Sturm sequences for twelve bosons that pair into molecules

Atoms a and molecules b are bosons with a†a + 2b†b = 12, and H = Ub†²b² + δb†b + g(b†a² + h.c.). Enclose the two lowest levels E₀ and E₁ for
  (a) U = −1, δ = −6, g = 3
  (b) U = −2, δ = −3, g = 2
  (c) U = 2, δ = 1, g = 3
  (d) U = 2, δ = 4, g = 3

Bounds are rounded outwards (lower ones down, upper ones up), and square roots are rounded up. Percentages come from the rounded numbers as printed, and are rounded up.

(a) In the states with k molecules, for k = 0 to 6, H is tridiagonal, and the squared element from k to k + 1 is cₖ = g²(k + 1)(12 − 2k)(11 − 2k). The diagonal is d = (0, −6, −14, −24, −36, −50, −66), and c = (1188, 1620, 1512, 1080, 540, 108). With √c ≤ (34.5, 40.3, 38.9, 32.9, 23.3, 10.4), Gershgorin gives E₀ ≥ −95.8. Gaussian elimination writes H − E as a sum of squares, weighted by the pivots q₀ = d₀ − E and qₖ₊₁ = dₖ₊₁ − E − cₖ/qₖ. By Sylvester's law of inertia, as many are negative as there are levels below E. They are exact fractions, shown rounded:
E | pivots (rounded) | levels below E
−86.9 | 86.90, 67.23, 48.80, 31.92, 17.06, 5.25, 0.34 | 0
−86.8 | 86.80, 67.11, 48.66, 31.73, 16.76, 4.58, −2.77 | 1
−72.1 | 72.10, 49.62, 25.45, −11.30, 131.66, 18.00, 0.10 | 1
−72 | 72.00, 49.50, 25.27, −11.83, 127.31, 17.76, −0.08 | 2
So −86.9 < E₀ < −86.8 and −72.1 < E₁ < −72. E₁ − E₀ is 14.8 to within 0.7%.

(b) The diagonal is d = (0, −3, −10, −21, −36, −55, −78), and c = (528, 720, 672, 480, 240, 48). With √c ≤ (23, 26.9, 26, 22, 15.5, 7), Gershgorin gives E₀ ≥ −85.
E | pivots (rounded) | levels below E
−80.6 | 80.60, 71.05, 60.47, 48.49, 34.70, 18.68, 0.03 | 0
−80.5 | 80.50, 70.94, 60.35, 48.37, 34.58, 18.56, −0.09 | 1
−66.8 | 66.80, 55.90, 43.92, 30.50, 15.06, −4.13, 0.41 | 1
−66.7 | 66.70, 55.78, 43.79, 30.36, 14.89, −4.42, −0.44 | 2
So −80.6 < E₀ < −80.5 and −66.8 < E₁ < −66.7. E₁ − E₀ is 13.8 to within 0.8%.

(c) The diagonal is d = (0, 1, 6, 15, 28, 45, 66), and c = (1188, 1620, 1512, 1080, 540, 108). With √c ≤ (34.5, 40.3, 38.9, 32.9, 23.3, 10.4), Gershgorin gives E₀ ≥ −73.8.
E | pivots (rounded) | levels below E
−60 | 60.00, 41.20, 26.68, 18.33, 29.07, 86.43, 124.75 | 0
−59 | 59.00, 39.86, 24.36, 11.94, −3.48, 259.31, 124.58 | 1
−25 | 25.00, −21.52, 106.28, 25.77, 11.10, 21.33, 85.94 | 1
−24 | 24.00, −24.50, 96.12, 23.27, 5.59, −27.63, 93.91 | 2
So −60 < E₀ < −59 and −25 < E₁ < −24. E₁ − E₀ is 35 to within 2.9%.

(d) The diagonal is d = (0, 4, 12, 24, 40, 60, 84), and c = (1188, 1620, 1512, 1080, 540, 108). With √c ≤ (34.5, 40.3, 38.9, 32.9, 23.3, 10.4), Gershgorin gives E₀ ≥ −70.8.
E | pivots (rounded) | levels below E
−55 | 55.00, 37.40, 23.68, 15.16, 23.76, 92.28, 137.83 | 0
−54 | 54.00, 36.00, 21.00, 6.00, −86.00, 120.28, 137.10 | 1
−19 | 19.00, −39.53, 71.99, 22.00, 9.90, 24.45, 98.58 | 1
−18 | 18.00, −44.00, 66.82, 19.37, 2.25, −162.24, 102.67 | 2
So −55 < E₀ < −54 and −19 < E₁ < −18. E₁ − E₀ is 36 to within 2.8%.